Anisotropic Rabi model: third level of a sector

A doublet (σz = ±1, σ₊ = σ₋† = |↑⟩⟨↓|) couples to an untruncated oscillator a. In units of a's quantum,
H = a†a + 0.25σz + 0.2(aσ₊ + a†σ₋) + 0.4(a†σ₊ + aσ₋).
Enclose the third-lowest eigenvalue E among the states that H connects to |0,↓⟩ (no quanta).

Bounds are rounded outwards (lower ones down, upper ones up). Gaps and percentage errors come from the printed numbers.

aσ₊ annihilates |0,↓⟩, and a†σ₊ and a†σ₋ alternately generate |0,↓⟩, |1,↑⟩, |2,↓⟩, |3,↑⟩, |4,↓⟩, …. In this chain d(n) = ⟨n|H|n⟩ and β(n) = ⟨n−1|H|n⟩², counting sites from 0.
|2j,↓⟩: d(2j) = 2j − 0.25, β(2j) = 0.04(2j).
|2j+1,↑⟩: d(2j+1) = (2j+1) + 0.25 = 2j + 1.25, β(2j+1) = 0.16(2j+1).
Thus d = −0.25, 1.25, 1.75, 3.25, 3.75, 5.25, 5.75, 7.25, … and β = 0, 0.16, 0.08, 0.48, 0.16, 0.8, 0.24, 1.12, ….

For any weight q > 0, a link can lower the energy by at most qψ(n)² + (β/q)ψ(n−1)², by a completed square. So H ≥ diag R, with R(n) = d(n) − q(n) − β(n+1)/q(n+1) and q(0) = 0. For the tail, q(2j) = 0.4(2j) and q(2j+1) = 0.4(2j+1) give
R(2j) = 2j − 0.25 − 0.4(2j) − 0.4 = 1.2j − 0.65,
R(2j+1) = 2j + 1.25 − 0.4(2j+1) − 0.1 = 1.2j + 0.75.
Beyond site 5, R(n) ≥ R(6) = 2.95 ≥ x = 1.667, so there the pivots of H − x, eliminated inwards by p(n) = d(n) − x − β(n+1)/p(n+1), are at least q(n). From q(6) = 2.4, rounding down:
p(5): 3.583 − 0.24/2.4 → 3.483
p(4): 2.083 − 0.8/3.483 → 1.853
p(3): 1.583 − 0.16/1.853 → 1.496
p(2): 0.083 − 0.48/1.496 → −0.238
p(1): −0.417 + 0.08/0.238 → −0.081
p(0): −1.917 + 0.16/0.081 → 0.058
With two negative pivots, Sylvester's law of inertia allows at most two levels below x, so E ≥ 1.667.

Cutting the chain after site 5 can only raise each level (Ritz). At x = 1.669, rounding up:
p(5): 3.581 → 3.581
p(4): 2.081 − 0.8/3.581 → 1.858
p(3): 1.581 − 0.16/1.858 → 1.495
p(2): 0.081 − 0.48/1.495 → −0.24
p(1): −0.419 + 0.08/0.24 → −0.085
p(0): −1.919 + 0.16/0.085 → −0.036
Three are negative, so E < 1.669.

Likewise, with more digits and enough sites to converge, for levels 1 to 4:
level | uncoupled | lower | upper
1 | −0.25 | −0.3525 | −0.3524
2 | 1.25 | 1.1468 | 1.1469
3 | 1.75 | 1.6680 | 1.6681
4 | 3.25 | 3.0742 | 3.0743
Levels 2 and 3 stay at least 0.521 apart.

Levels 2 to 4 have the mean spacing D ≈ 0.964. Each row is a separate certificate, whose pivots keep more digits than the worked ones.
last site kept | lower (pivots) | upper (chain cut there) | gap/D | time
2 | 1.62 | 1.90 | 0.29 | 3 ms
3 | 1.666 | 1.678 | 0.012 | 3 ms
4 | 1.6671 | 1.6692 | 0.0022 | 3 ms
5 | 1.668085 | 1.668118 | 3.4e-5 | 3 ms
6 | 1.6680970 | 1.6680991 | 2.2e-6 | 3 ms
7 | 1.668098082 | 1.668098102 | 2.1e-8 | 3 ms

The uncertified eigenvector's largest weights are 51% on |2,↓⟩, 36% on |1,↑⟩ and 11% on |3,↑⟩, with ⟨a†a⟩ ≈ 1.73 and ⟨σz⟩ ≈ −0.057. Second-order perturbation theory about site 2 gives 1.75 + 0.08/0.5 − 0.48/1.5 ≈ 1.590, which is too low by 8.1% of D.